Cluster expansion of a lattice gas on the trellis lattice: how to share the energy among clusters

The infinite trellis lattice has sites (0,0), (0,1), repeated with periods (2,0) and (1,2), with metric R² = x² + 3y². Each site has an occupation n = 0 or 1, and H = Σ V nᵢnⱼ + Σ W nᵢnⱼnₖ − Σ μ nᵢ, counting each pair once, with couplings labelled by symmetry class. W acts on every image of the equilateral triangle (1,−1), (0,0), (2,0) (1 per site).

class | R² | example | pairs per site
1 | 3 | (0,0) to (0,1) | 1/2
2 | 4 | (1,−1) to (0,0) | 1
2′ | 4 | (0,0) to (2,0) | 1

Bound the ground-state energy per site, E₀, for (V₁, V₂, V₂′, W, μ) = (6, 1, 3, −2, 7), (3, 3, 1, 1, 9) and (−8, −6, 7, 2, 4).

Lower bounds given as decimals are rounded down. Gaps come from the printed bounds.

With spatial averages θ = ⟨n⟩, P = ⟨nᵢnⱼ⟩ and T = ⟨nᵢnⱼnₖ⟩, the energy per site is E = (1/2)V₁P₁ + V₂P₂ + V₂′P₂′ + WT − μθ. If a cluster's energy ε averages to E over its symmetry images, then E₀ ≥ min ε. Equal shares divide each coefficient by the number of such terms in the cluster. Optimized shares, from a linear program, move weight between terms that are congruent under the lattice's symmetries. Consistent marginals also allow differences of congruent products that are not in H, which average to zero too. Every bound is checked exactly on all states. The clusters need not be nested, and a site's letter also stands for its value.

sites | cluster | terms in θ, P₁, P₂, P₂′, T | states up to symmetry
4 | a (0,0), b (0,1), c (−1,2), d (1,2) | 4, 1, 2, 1, 1 | 12
6 | a (1,−1), b (0,0), c (2,0), d (0,1), e (2,1), f (1,2) | 6, 2, 4, 2, 2 | 24
7 | a (0,0), b (2,0), c (0,1), d (2,1), e (−1,2), f (1,2), g (3,2) | 7, 2, 4, 4, 3 | 72
10 | a (−1,−1), b (1,−1), c (−2,0), d (0,0), e (2,0), f (−2,1), g (0,1), k (2,1), l (−1,2), m (1,2) | 10, 3, 8, 6, 6 | 288
11 | a (−2,0), b (0,0), c (2,0), d (4,0), e (−2,1), f (0,1), g (2,1), k (4,1), l (−1,2), m (1,2), o (3,2) | 11, 4, 6, 8, 5 | 1056

The 4-site cluster can be checked by hand. The table below lists its states up to symmetry, with their sums of the terms in θ, P₁, P₂, P₂′, T, and their energies.
For (6, 1, 3, −2, 7), equal shares for (θ, P₁, P₂, P₂′, T) are (−7/4, 3, 1/2, 3, −2), which gives ε₁ ≥ −7/2. Adding (1/4)(c + d) − (1/2)b, which averages to 0, gives ε₁′ ≥ −13/4.
For (3, 3, 1, 1, 9), equal shares are (−9/4, 3/2, 3/2, 1, 1), which gives ε₂ ≥ −23/4. Adding (5/12)(c + d) − (19/12)b + (3/4)a, which averages to 0, gives ε₂′ ≥ −25/6.
For (−8, −6, 7, 2, 4), equal shares are (−1, −4, −3, 7, 2), which gives ε₃ ≥ −10. Adding −(9/2)(c + d) + 4b + 5a, which averages to 0, gives ε₃′ ≥ −11/2.

abcd | sums of its terms | 4ε₁ | 4ε₁′ | 4ε₂ | 6ε₂′ | ε₃ | 2ε₃′
0000 | 0, 0, 0, 0, 0 | 0 | 0 | 0 | 0 | 0 | 0
0001 | 1, 0, 0, 0, 0 | −7 | −6 | −9 | −11 | −1 | −11
0011 | 2, 0, 0, 1, 0 | −2 | 0 | −14 | −16 | 5 | −8
0100 | 1, 0, 0, 0, 0 | −7 | −9 | −9 | −23 | −1 | 6
0101 | 2, 0, 1, 0, 0 | −12 | −13 | −12 | −25 | −5 | −11
0111 | 3, 0, 2, 1, 1 | −13 | −13 | −7 | −15 | 0 | −10
1000 | 1, 0, 0, 0, 0 | −7 | −7 | −9 | −9 | −1 | 8
1001 | 2, 0, 0, 0, 0 | −14 | −13 | −18 | −20 | −2 | −3
1011 | 3, 0, 0, 1, 0 | −9 | −7 | −23 | −25 | 4 | 0
1100 | 2, 1, 0, 0, 0 | −2 | −4 | −12 | −23 | −6 | 6
1101 | 3, 1, 1, 0, 0 | −7 | −8 | −15 | −25 | −10 | −11
1111 | 4, 1, 2, 1, 1 | −8 | −8 | −10 | −15 | −5 | −10

For (6, 1, 3, −2, 7), take particles only where 2x − y ≡ 0, 3 mod 8 (4-site cell). Its moments (θ, P₁, P₂, P₂′, T) are (1/2, 0, 1/4, 0, 0), so E₀ ≤ −13/4. The table gives a lowest state of each cluster under equal shares, and its lower bounds. Gaps, in brackets, are relative to the ordering energy (a uniformly random configuration’s energy minus this one’s), −2 + 13/4 = 5/4. Consistent marginals gain nothing over optimized shares on these clusters.

sites | lowest state | equal | optimized
4 | 1001 | −7/2 (20%) | −13/4
6 | 101101 | −25/6 (73%) | −13/4
7 | 0011111 | −15/4 (40%) | −13/4
10 | 1101010111 | −56/15 (39%) | −13/4
11 | 10010110111 | −3.863 (49%) | −13/4

So E₀ = −13/4. On 4 sites equal shares pick 1001, which, averaged over the cluster's symmetries, gives ⟨b⟩ = 0 but ⟨c⟩ = 1/2, although these are congruent.

For (3, 3, 1, 1, 9), take vacancies only where 2x − y ≡ 0, 1 mod 6 (6-site cell). Its moments are (2/3, 1/3, 1/3, 1/3, 0), so E₀ ≤ −25/6. Gaps, in brackets, are relative to the ordering energy, −3 + 25/6 = 7/6. Consistent marginals gain nothing over optimized shares on these clusters.

sites | lowest state | equal | optimized
4 | 1011 | −23/4 (136%) | −25/6
6 | 101101 | −9/2 (29%) | −25/6
7 | 1100111 | −159/28 (130%) | −25/6
10 | 1110110111 | −131/30 (17%) | −25/6
11 | 11110000111 | −449/88 (80%) | −25/6

So E₀ = −25/6.

For (−8, −6, 7, 2, 4), take particles only where 2x − y ≡ 0, 7 mod 8 (4-site cell). Its moments are (1/2, 1/2, 1/4, 0, 0), so E₀ ≤ −11/2. Gaps, in brackets, are relative to the ordering energy, −5/2 + 11/2 = 3. Consistent marginals gain nothing over optimized shares on these clusters.

sites | lowest state | equal | optimized
4 | 1101 | −10 (150%) | −11/2
6 | 101011 | −23/3 (72%) | −11/2
7 | 1111101 | −97/14 (48%) | −11/2
10 | 0110110101 | −197/30 (36%) | −11/2
11 | 10111011101 | −6.760 (42%) | −11/2

So E₀ = −11/2. On 4 sites equal shares pick 1101, which gives ⟨a⟩ = 1 but ⟨c⟩ = 1/2.

The linear programs for the two largest clusters took 0.1 s on 10 sites and 0.5 s on 11 sites.